The lowest ¹S level of H⁻, with the nucleus screened at κ = 0.02

Two electrons move in continuous space around a fixed nucleus of charge 1. In atomic units,
H = p₁²/2 + p₂²/2 − exp(−0.02r₁)/r₁ − exp(−0.02r₂)/r₂ + 1/r₁₂.
The ¹S sector has L = 0, even parity and symmetry in the positions of 1 and 2. Its continuum starts at E∞, the screened 1s energy of H. Enclose its lowest level E₁, relative to the binding energy B₁ = E∞ − E₁, taking the bound on E₂ from a homotopy.

Bounds and the final range are rounded outwards (lower ends down, upper ends up), but Ritz values along the path to the nearest. Gaps, shortfalls and margins come from the printed numbers.

The start. Dropping 1/r₁₂ leaves H(0), two electrons in −exp(−0.02r)/r. Counting nodes in interval arithmetic gives −0.4802962 ≤ E∞ ≤ −0.4802961. Every other orbital lies above −0.11, and twice that exceeds E∞, so below E∞ one electron stays in 1s. Screening raises a level by between 0 and 0.02:
orbital | Coulomb | screened ≥ | Coulomb + 0.02
1s | −0.5000000 | −0.4802962 | −0.4800000
2s | −0.1250000 | −0.1061493 | −0.1050000
3s | −0.0555556 | −0.0380201 | −0.0355556
4s | −0.0312500 | −0.0153802 | −0.0112500
5s | −0.0200000 | −0.0060307 | 0
6s | −0.0138889 | −0.0019564 | 0.0061111
7s | −0.0102041 | −0.0003545 | 0.0097959
Adding E∞, the lowest ¹S levels of H(0) are at least −0.960593 (1s²), −0.586446 (1s2s), −0.518317 (1s3s), −0.495677 (1s4s), −0.486327 (1s5s), −0.482253 (1s6s) and −0.480651 (1s7s).

The homotopy. H(t) = H(0) + t/r₁₂ increases with t, so a lower bound on a level holds for all later t. Each step picks a t at which level j is still under the known bound ρ on level j + 1, and bounds level j by Temple's inequality, Eⱼ ≥ ⟨H⟩ − σ²/(ρ − ⟨H⟩), for a function of 99 terms with variance σ². It starts from H(0)'s level 7, and rounds each bound down:
t | known | ⟨H(t)⟩ | σ² | new
0.08 | E₇ ≥ −0.480651 | −0.4807583 | 1.60e-8 | E₆ ≥ −0.480908
0.17 | E₆ ≥ −0.480908 | −0.4812903 | 1.034e-7 | E₅ ≥ −0.481561
0.285 | E₅ ≥ −0.481561 | −0.4822086 | 3.51e-7 | E₄ ≥ −0.482751
0.43 | E₄ ≥ −0.482751 | −0.4836385 | 8.28e-7 | E₃ ≥ −0.484572
0.62 | E₃ ≥ −0.484572 | −0.4855613 | 1.526e-6 | E₂ ≥ −0.487104
So the index falls from 7 to 2.

The lowest Ritz values along the path, in the homotopy's space of 99 terms, with – for those above E∞:
t | E₁ | E₂ | E₃ | E₄ | E₅
0 | −0.960592 | −0.586444 | −0.518316 | −0.495675 | −0.486326
0.25 | −0.814125 | −0.535793 | −0.495745 | −0.483561 | –
0.5 | −0.686661 | −0.498731 | – | – | –
0.75 | −0.577844 | – | – | – | –
1 | −0.488807 | – | – | – | –

Temple and Lehmann. Take the bound on E₂ as ρ = −0.487104. No level lies between E₁ and ρ, so (H − E₁)(H + 0.487104) ≥ 0. Any ψ with ⟨H⟩ < −0.487104 and variance σ² then gives E₁ ≥ ⟨H⟩ − σ²/(−0.487104 − ⟨H⟩). Temple's bound uses the lowest Rayleigh–Ritz function, and Lehmann's the function that maximizes the right-hand side, among
ψ = P(Ω) exp(−r₁ − 0.68r₂) + P(Ω − 2) exp(−2.2r₁ − 2.2r₂) + (1 ↔ 2),
where each P(n) is any polynomial of degree n in r₁, r₂, r₁₂ (absent for n < 0). The table gives the Ritz upper bound, that function's variance, the two lower bounds, and the gap from Lehmann to Ritz.
Ω | terms | Ritz | σ² | Temple | Lehmann | gap/B₁ | seconds
0 | 1 | −0.4206 | 0.153 | – | – | – | 0.02
1 | 4 | −0.4847 | 0.00431 | – | – | – | 0.03
2 | 11 | −0.48804 | 0.00208 | −2.8 | −1.25 | 90 | 0.08
3 | 23 | −0.48869 | 2.78e-4 | −0.67 | −0.538 | 5.8 | 0.2
4 | 42 | −0.488785 | 6.92e-5 | −0.530 | −0.4960 | 0.85 | 0.3
5 | 69 | −0.488803 | 1.46e-5 | −0.4974 | −0.4899 | 0.13 | 0.9
6 | 106 | −0.488807 | 2.57e-6 | −0.4904 | −0.48895 | 0.017 | 2
7 | 154 | −0.488807 | 6.45e-7 | −0.48919 | −0.488847 | 0.0047 | 3
Up to Ω = 1 the Ritz value exceeds −0.487104, so no lower bound is given. At Ω = 2, by the unrounded values, Lehmann gives up about 2.3e-4 in ⟨H⟩ to cut σ² from 0.00208 to 5.39e-4. Interval arithmetic certifies −0.488847 ≤ E₁ ≤ −0.488807, and the upper bound gives the scale B₁ ≈ 0.008511.

Where the slack in E₁ is. By quadrature, each range of the larger distance holds these shares of the Ritz function's probability and variance:
max(r₁, r₂) | probability at Ω = 6 | σ² at Ω = 2 | σ² at Ω = 6
below 0.5 | < 0.1% | 20.2% | 42.8%
0.5 to 1 | 1.3% | 40.1% | 16.9%
1 to 4 | 58.8% | 31.4% | 15.4%
4 to 10 | 37.3% | 7.3% | 14.9%
above 10 | 2.6% | 1.0% | 10.0%

What the starting level buys:
start at t = 0 | steps in t | E₂ ≥ | margin over E₁'s upper bound, in B₁
E₂ ≥ −0.586446 | none | −0.586446 | too low
E₃ ≥ −0.518317 | 0.345 | −0.522346 | too low
E₄ ≥ −0.495677 | 0.235, 0.495 | −0.501101 | too low
E₅ ≥ −0.486327 | 0.17, 0.35, 0.57 | −0.492351 | too low
E₆ ≥ −0.482253 | 0.12, 0.255, 0.405, 0.605 | −0.488564 | 0.029
E₇ ≥ −0.480651 | 0.08, 0.17, 0.285, 0.43, 0.62 | −0.487104 | 0.20

What follows. One unit of energy is about 27.211 eV, and the approximate values come from the lower ends. The last 2 columns show how far each lower bound falls short of the best upper one, divided by that level's scale.
k | Bₖ | ≈ Bₖ in eV | H(0) | Lehmann
1 | 0.008510 to 0.008551 | 0.232 | 55 | 0.0047
Any second ¹S level is bound by at most 0.0069.